Order of two Bloch levels at k = (1/2, 1/2, 0) in a body-centred tetragonal lattice with space group I4̄m2

A particle in the infinite continuum has H = −∇² + V, with

V = −0.8 C₁ − 0.4 C₂
C₁ = cos x cos z + cos y cos z
C₂ = cos x sin z − cos y sin z

The coordinates are the phases bᵢ·r of the conventional cell's reciprocal basis, so ∇² = ∂x² + ∂y² + 1.5∂z², with energies in units of ħ²b₁²/2m. Reciprocal vectors G = (h, j, l) have integer entries with h + j + l even, and |G|² = h² + j² + 1.5l².

At Bloch vector k = (1/2, 1/2, 0), sector A is even under (x, y, z) → (−x, −y, z) and (−y, −x, −z). Sector B is odd under (−x, −y, z) and (−y, −x, −z). Bound their lowest levels, E_A and E_B, and Δ = E_B − E_A.

Bounds are rounded outwards (lower ones down, upper ones up). Percentages, and bounds on Δ for this V, come from the printed numbers.

Term by term V ≥ −(0.8×2 + 0.4×2) = −2.4, and subdividing the cell proves V ≥ v = −1.61.

Sector A has symmetrized waves of kinetic energy 0.5, 2, 2.5, …, of which eight are needed.

function | kinetic energy t | mean square
f₁ = cos(x/2 + y/2) | 0.5 | 1/2
f₂ = cos(x/2 − y/2) cos z | 2 | 1/4
f₃ = cos(3x/2 − y/2) + cos(x/2 − 3y/2) | 2.5 | 1
f₄ = cos(3x/2 + y/2) cos z + cos(x/2 + 3y/2) cos z | 4 | 1/2
f₅ = cos(3x/2 + y/2) sin z − cos(x/2 + 3y/2) sin z | 4 | 1/2
f₆ = cos(x/2 + y/2) cos 2z | 6.5 | 1/4
f₇ = cos(3x/2 − y/2) cos 2z + cos(x/2 − 3y/2) cos 2z | 8.5 | 1/2
f₈ = cos(3x/2 − y/2) sin 2z − cos(x/2 − 3y/2) sin 2z | 8.5 | 1/2

C₁f₁ = f₂ + (1/2) f₄
C₂f₁ = (1/2) f₅
Vf₁ = −0.8 f₂ − 0.4 f₄ − 0.2 f₅
C₁f₂ = (1/2) f₁ + (1/4) f₃ + (1/2) f₆ + (1/4) f₇
C₂f₂ = (1/4) f₈
Vf₂ = −0.4 f₁ − 0.2 f₃ − 0.4 f₆ − 0.2 f₇ − 0.1 f₈

So f₁ has energy θ = 0.5, and squared couplings (after normalization) w₂ = 0.8²/2 = 0.32, w₄ = 0.4² = 0.16 and w₅ = 0.2² = 0.04. Orthogonal to f₁ and f₂, H ≥ t + v ≥ 2.5 − 1.61 = 0.89. So E = 0.198 is a lower bound if the Schur complement of H − E on f₁ and f₂ is nonnegative. Each other function lowers that by at most the product of its couplings over t + v − E, which leaves 1/2 × [[a, b], [b, c]], with
a = 0.302 − 0.2/2.192 ≥ 0.2107
c = 0.901 − 0.08/0.692 − 0.08/4.692 − 0.05/6.692 ≥ 0.7608
b = −0.4
As a > 0 and ac ≥ b², E_A ≥ 0.198. From above, f₁ + u f₂ has energy (0.5 − 0.8 u + u²)/(1 + 0.5 u²), and u = 0.47 gives E_A ≤ 0.311.

Sector B starts at t = 0.5, 2, 2.5, …, of which eight are needed.

function | t | mean square
g₁ = sin(x/2 + y/2) | 0.5 | 1/2
g₂ = sin(x/2 − y/2) sin z | 2 | 1/4
g₃ = sin(3x/2 − y/2) − sin(x/2 − 3y/2) | 2.5 | 1
g₄ = sin(3x/2 + y/2) sin z − sin(x/2 + 3y/2) sin z | 4 | 1/2
g₅ = sin(3x/2 + y/2) cos z + sin(x/2 + 3y/2) cos z | 4 | 1/2
g₆ = sin(x/2 + y/2) cos 2z | 6.5 | 1/4
g₇ = sin(3x/2 − y/2) sin 2z + sin(x/2 − 3y/2) sin 2z | 8.5 | 1/2
g₈ = sin(3x/2 − y/2) cos 2z − sin(x/2 − 3y/2) cos 2z | 8.5 | 1/2

C₁g₁ = (1/2) g₅
C₂g₁ = −g₂ + (1/2) g₄
Vg₁ = 0.4 g₂ − 0.2 g₄ − 0.4 g₅
C₁g₂ = (1/4) g₇
C₂g₂ = −(1/2) g₁ + (1/4) g₃ + (1/2) g₆ − (1/4) g₈
Vg₂ = 0.2 g₁ − 0.1 g₃ − 0.2 g₆ − 0.2 g₇ + 0.1 g₈

Here θ = 0.5, and w₂ = 0.4²/2 = 0.08, w₄ = 0.2² = 0.04 and w₅ = 0.4² = 0.16. Keeping g₁ and g₂, with E = 0.35 below 2.5 − 1.61:
a = 0.15 − 0.2/2.04 ≥ 0.0519
c = 0.825 − 0.02/0.54 − 0.02/4.54 − 0.05/6.54 ≥ 0.7759
b = 0.2
As a > 0 and ac ≥ b², E_B ≥ 0.35. From above, g₁ + u g₂ has energy (0.5 + 0.4 u + u²)/(1 + 0.5 u²), and u = −0.26 gives E_B ≤ 0.449.

So far 0.039 ≤ Δ ≤ 0.251, which already puts A lower. Now let P project on a sector's n functions of least kinetic energy, listed above or not. Ritz's upper bound ignores the rest. Schur's lower bound keeps the couplings to them, but lowers V to −1.61 among them. Aronszajn's lowers W = V + 1.61 ≥ 0 to WP(PWP)⁻¹PW, and also bounds the second level, which Temple's inequality needs.

sector | n | Ritz (upper) | Schur | Aronszajn | Temple | (upper − best lower)/splitting | time
A | 1 | 0.50 | −0.17 | −0.05 | −0.84 | 374% | 3 ms
A | 3 | 0.303 | 0.210 | 0.218 | 0.161 | 58% | 3 ms
A | 7 | 0.2523 | 0.2441 | 0.2447 | 0.2260 | 5.2% | 3 ms
A | 16 | 0.24627 | 0.24600 | 0.24601 | 0.24474 | 0.18% | 4 ms
A | 37 | 0.2460398 | 0.2460386 | 0.2460386 | 0.2460277 | 0.00082% | 7 ms
B | 1 | 0.50 | 0.11 | 0.15 | −1.07 | 238% | 4 ms
B | 3 | 0.448 | 0.352 | 0.358 | 0.313 | 61% | 6 ms
B | 7 | 0.3944 | 0.3929 | 0.3930 | 0.3885 | 0.95% | 4 ms
B | 16 | 0.39347 | 0.39321 | 0.39322 | 0.39199 | 0.17% | 6 ms
B | 37 | 0.39325708 | 0.39325659 | 0.39325660 | 0.39325125 | 0.00033% | 7 ms

Hence 0.14721680 ≤ Δ ≤ 0.14721848, and A is lower. Among all the levels at this k (uncertified), E_A is band 1 and E_B is band 2.

First-order perturbation theory gives Δ = 0, missing the splitting. Second order gives 0.5 − 0.32/1.5 − 0.2/3.5 ≈ 0.22952 for A, which is provably too low, by about 11% of |Δ|. For B it gives 0.5 − 0.08/1.5 − 0.2/3.5 ≈ 0.38952, which is provably too low, by about 2.5% of |Δ|.

With λV in place of V, the two unrounded second-order sums predict Δ ≈ 0.16 λ².

λ | predicted | certified Δ
−1 | 0.160 | [0.147, 0.148]
0.25 | 0.0100 | [0.00994, 0.00995]
0.5 | 0.0400 | [0.0391, 0.0392]
1 | 0.160 | [0.147, 0.148]
2 | 0.640 | [0.493, 0.494]
4 | 2.56 | [1.37, 1.38]